The saturation field of a spin-(½, ½, 5/2) Heisenberg strip with three sites, one square and four pentagons per cell

Each cell n ∈ ℤ has spins aₙ, bₙ and cₙ of lengths ½, ½ and 5/2 (ħ = 1), and

H = H₀ − h Sᶻ_total, with H₀ = Σₙ [aₙ·bₙ + aₙ·cₙ + cₙ·bₙ₊₁ + bₙ·aₙ₊₁ + cₙ·cₙ₊₁].

Bracket h_sat, the least h at which the polarized state is a ground state.

Upper bounds are rounded up.

The polarized state has ⟨H₀⟩ = 2 × 1/4 + 2 × 5/4 + 25/4 = 9.25 per cell. A magnon (one spin lowered by a step) of momentum k costs an eigenvalue of h + T, where the Hermitian matrix T has

T_aa = −3.5, T_bb = −3.5, T_cc = −6 + 5 cos k, T_ab = 0.5 (1 + e^(−ik)), T_ac = 0.5√5, T_bc = 0.5√5 e^(−ik).

With u = cos k, det(h + T) = (h − 3.5)(h² + 5uh − 9.5h − 18u + 18). This is h(h − 3.5)(h − 4.5) at k = 0 and (h − 3.5)(h² − 14.5h + 36) at k = π. Over all k, the largest root in h occurs at k = π. Below it a magnon lowers the energy, so h_sat ≥ h₁ = (29 + √265)/4 ≈ 11.319705.

For each spin let ν = s − Sᶻ and β = S⁺/√(2s). Then, summing the quadratic form over sites, H = const + β†(h + T)β + V, with

V = Σₙ [ν(aₙ)ν(bₙ) + ν(aₙ)ν(cₙ) + ν(cₙ)ν(bₙ₊₁) + ν(bₙ)ν(aₙ₊₁) + ν(cₙ)ν(cₙ₊₁) + (h − 6) ν(cₙ)(ν(cₙ) − 1)/5].

Every part is nonnegative at h₁, so h_sat = h₁ exactly.

For comparison, H is the sum of the translates of

K = a₂·b₂ + a₂·c₂ + c₁·b₂ + b₁·a₂ + c₁·c₂ − h[aᶻ₂ + (1/2) (bᶻ₁ + bᶻ₂ + cᶻ₁ + cᶻ₂)],

whose polarized state lies below all its states with 1, 2, 3 and 4 magnons beyond h ≈ 11.6651, 10.670, 9.676 and 8.688 respectively (no larger number needs more than the highest of these), so h_sat ≤ 11.666. Adding to K the best terms that cancel between translates gives 11.31971.

With coupling g on cₙ·cₙ₊₁, the cluster a₁…a₃ confirms each h₁ as h_sat to 0.00001:

g | h₁ | reached at
−1 | 4.6075 | k ≈ 0.267π
0.25 | 5.1225 | k ≈ 0.730π
0.5 | (19 + √65)/4 ≈ 6.7656 | k = π
1.5 | (39 + √665)/4 ≈ 16.1969 | k = π
2 | (49 + √1265)/4 ≈ 21.1417 | k = π
3 | (69 + √3065)/4 ≈ 31.0906 | k = π